Frustrated O(3) quantum rotors on the triangular lattice

Each site of the infinite triangular lattice has a unit vector n with 3 components, whose squared angular momentum L² has levels l(l + 1). A site has 6 neighbours.
H = ½ Σ L_i² + (3/2) Σ_⟨ij⟩ n_i·n_j.
Bound the ground-state energy per site, e.

Bounds are rounded outwards (lower ones down, upper ones up). Gaps come from the printed bounds.

Write the coupling as −(9/2)n·γn, where the matrix γ has −1/6 on bonds. Since (Σ n)² ≥ 0 on each triangle, −1 ≤ γ ≤ 1/2, and dropping L² gives e ≥ −9/4. Next give each bond the share |γ_ij| of its ends' kinetic energy. Its ground state is rotation invariant, and there it is |γ_ij| times the pendulum L² − 9 cos θ, with cos θ = −n_i·n_j, which is tridiagonal on the zonal harmonics C_l, since cos θ C_l = ((l + 1)C_(l+1) + l C_(l−1))/(2l + 1). Its off-diagonal entries are negative, so putting any positive numbers in place of the C_l bounds it by the least ratio of a row's value to its C_l. Successive ratios C_l/C_(l−1) = 0.586, 0.36, 0.235, 0.163, 0.135, 1, 1, … give at least −5.281. The shares add up to ½ per site, so e ≥ −2.641.

Completing a square gives L_i² ≥ div F_i − F_i² for any tangent field F_i. For a matrix B = b(γ), let F_i be the part of (Bn)_i tangent to the sphere, and s = n_i·(Bn)_i. Then L_i² ≥ 2(B_ii − s) + s² − (Bn)_i², and s² − 2s ≥ −1. What is left of H is a quadratic form in unit vectors, which its extreme eigenvalue bounds, so
e ≥ tr b − 1/2 − ½ max(b² + 9γ),
with the trace taken per site and the maximum over −1 ≤ γ ≤ 1/2. Closed walks give tr γ² = 6/6² = 1/6, tr γ³ = −12/6³ = −1/18, tr γ⁴ = 90/6⁴, tr γ⁵ = −360/6⁵ and tr γ⁶ = 2040/6⁶, while tr γ = 0.
b = 1.75 − 2γ has tr b = 1.75 and b² + 9γ = 3.0625 + 2γ + 4γ² ≤ 5.063, so e ≥ −1.282.
b = 2.09 − 2.52γ − 1.33γ² has tr b ≈ 1.86833 and b² + 9γ = 4.3681 − 1.5336γ + 0.791γ² + 6.7032γ³ + 1.7689γ⁴ ≤ 4.748, so e ≥ −1.006.
b = 2.15 − 2.24γ − 1.93γ² − 1.23γ³ has tr b ≈ 1.89667 and b² + 9γ = 4.6225 − 0.632γ − 3.2814γ² + 3.3574γ³ + 9.2353γ⁴ + 4.7478γ⁵ + 1.5129γ⁶ ≤ 4.656, so e ≥ −0.932.
The spherical model's b = √(4.5 − 9γ) has tr b ≥ 1.9279 by Gauss quadrature, so e ≥ −0.823.

From above, independent rotors with |ψ|² = exp(κ cos θ), about axes that sum to zero on each triangle, have ⟨cos θ⟩ = m(κ) = coth κ − 1/κ and energy ¼κm − (9/4)m². At κ = 3.5, m = 0.7161 and e ≤ −0.527. If |ψ|² is the distribution of the directions of correlated Gaussian vectors, the bound is only −0.470.

The table collects the lower bounds, by the degree of b. Gaps to −0.527 are relative to the best trial state's |e|, 0.527.
method | e ≥ | gap | seconds
single bonds | −2.641 | 401% | –
degree 1 | −1.282 | 143% | 0.004
degree 2 | −1.006 | 91% | 0.005
degree 3 | −0.932 | 77% | 0.008
degree 5 | −0.863 | 64% | 0.02
degree 8 | −0.836 | 59% | 0.07
square root | −0.823 | 56% | 0.05
So −0.823 ≤ e ≤ −0.527. Second-order perturbation theory gives −(3 × 9/4)/6 ≈ −1.125, below the proved floor.

With the coupling scaled, and the better lower bound's gap relative to the size of the upper bound:
factor | e ≥ (bonds) | e ≥ (square root) | e ≤ | state | gap
1/8 | −0.0989 | −0.0224 | −0.0114 | Gaussian | 96%
1/4 | −0.342 | −0.079 | −0.042 | Gaussian | 88%
1/2 | −1.018 | −0.262 | −0.147 | Gaussian | 78%
2 | −6.27 | −2.28 | −1.88 | product | 21%
4 | −14.03 | −5.65 | −5.14 | product | 9.9%
16 | −63.81 | −28.79 | −27.89 | product | 3.2%